Bounds from concavity in the ionic Hubbard model on the chain of edge-sharing hexagons at n = 1/2

Spin-½ electrons move on an infinite one-dimensional lattice with sites A, B, C and D in each cell. Each cell's bonds, with the far end's cell offset in brackets, are of three types:
  α (legs): A–B, B–A(1), with t = 1
  β (legs): C–D, D–C(1), with t = 1
  γ (rungs): A–C, with t = 1.5
Coordination numbers are 3 for A and C, and 2 for B and D.

  H = −Σ_bonds t T_ij + Σ_sites [U d_i + ε n_i],

with T_ij = Σ_σ (c†_iσ c_jσ + h.c.), n_i = n_i↑ + n_i↓ and d_i = n_i↑ n_i↓. Here U = 5; ε = 2 on A and D; ε = −2 on B and C. There are n = 1/2 electrons per site, or 2 per cell, and e is the ground-state energy per site. Let x = 1.5 be the hopping on the γ bonds. What do energy bounds at other values of x prove about w = ⟨∂H/∂x⟩ per site, in any ground state at x = 1.5?

Bounds on e and w are rounded outwards (lower ones down, upper ones up). Gaps come from the printed numbers.

Here w = −0.25⟨T_ij on γ bonds⟩, averaged over equivalent terms. The ground state at x = 1.5 is a trial state at any other x, so e(x) ≤ e(1.5) + (x − 1.5)w. A lower bound at a larger x therefore limits w from below, and one at a smaller x from above.

Lower bounds come from Anderson's argument. In a symmetry-averaged state equivalent terms have equal means, so one cell of H − μ Σ n_i has the same mean as any cluster operator h with the same total coefficient for each type of term. That mean is at least the lowest level of h over all particle numbers. The coefficients are optimized on the sites A0 B0 C0 D0, and then on A0 B0 C0 D0 A1 B1 C1, there with T_ij and S_i·S_j allowed on further pairs (S_i the spin at i), in 2 s a point. Sites are named by position, so B1 is site B of cell 1. Upper bounds are from matrix-product states of bond dimension up to 56. The gap between the two is given relative to the energy that the upper bound gains over uncorrelated sites, filled at random so as to minimize just the on-site terms.

At x = 1.5, with sites numbered from 1 as listed, the coefficients on four sites, at μ = −0.47, round to
  h = −2 T_12 − 2 T_34 − 1.5 T_13 + 5 d_1 + 5 d_2 + 5 d_3 + 5 d_4 + 2.47 n_1 − 1.53 n_2 − 1.53 n_3 + 2.47 n_4.
With 0, 1, 2, … electrons the lowest levels are about 0.00, −3.04, −5.347, −5.340, −4.15, 0.60, 6.53, 14.78, 23.76. The proved minimum gives e ≥ [−5.3470 − 0.47 × 2]/4 ≥ −1.572.

At x = 3, the coefficients on four sites, at μ = −0.89, round to
  h = −2 T_12 − 2 T_34 − 3 T_13 + 5 d_1 + 5 d_2 + 5 d_3 + 5 d_4 + 2.89 n_1 − 1.11 n_2 − 1.11 n_3 + 2.89 n_4.
The levels are about 0.00, −3.58, −5.948, −5.945, −3.80, 0.83, 7.61, 16.76, 27.12. The proved minimum gives e ≥ [−5.9478 − 0.89 × 2]/4 ≥ −1.932.

The table's other lower bounds, including all those on 7 sites, come from separate certificates that are not shown. Unless stated otherwise, what follows uses the better lower bound in each row.
x | lower bound, 4 sites | lower bound, 7 sites | upper bound | uncorrelated sites | gap
0 | −1.415 | −1.271 | – | – | –
0.375 | −1.426 | −1.279 | – | – | –
0.75 | −1.458 | −1.300 | −1.263 | −1.000 | 14%
1.125 | −1.508 | −1.332 | – | – | –
1.5 | −1.572 | −1.377 | −1.347 | −1.000 | 8.6%
2.25 | −1.735 | −1.521 | – | – | –
3 | −1.932 | −1.710 | −1.668 | −1.000 | 6.3%
4.5 | −2.411 | −2.196 | – | – | –
6 | −2.980 | −2.793 | – | – | –

The chords from x = 1.5 are:
  to 0: w ≤ (−1.347 + 1.271)/1.5 ≤ −0.050
  to 0.375: w ≤ (−1.347 + 1.279)/1.125 ≤ −0.060
  to 0.75: w ≤ (−1.347 + 1.300)/0.75 ≤ −0.062
  to 1.125: w ≤ (−1.347 + 1.332)/0.375 ≤ −0.040
  to 2.25: w ≥ (−1.521 + 1.347)/0.75 ≥ −0.232
  to 3: w ≥ (−1.710 + 1.347)/1.5 ≥ −0.242
  to 4.5: w ≥ (−2.196 + 1.347)/3 ≥ −0.283
  to 6: w ≥ (−2.793 + 1.347)/4.5 ≥ −0.322
So −0.232 ≤ w ≤ −0.062, from x = 2.25 and 0.75. The trial state has −0.158 (uncertified). With four sites the range is −0.355 to 0.046. The short chord to 1.125 is not the best, and over so small a step the gap 0.03 amounts to 0.080 in w.

At x = 0.75 the best chords go to 1.5 and 0: w ≥ (−1.377 + 1.263)/0.75 ≥ −0.152 and w ≤ (−1.263 + 1.271)/0.75 ≤ 0.011, against −0.071 in the trial state.
At x = 3 the best chords go to 4.5 and 2.25: w ≥ (−2.196 + 1.668)/1.5 ≥ −0.352 and w ≤ (−1.668 + 1.521)/0.75 ≤ −0.196, against −0.268 in the trial state.
Thus w falls by at least 0.044 from x = 0.75 to 3. Concavity also fills in the table: e(1.875) is at least the average of −1.377 and −1.521, so at least −1.449, and at most −1.347 + 0.375 × (−0.062) ≤ −1.370.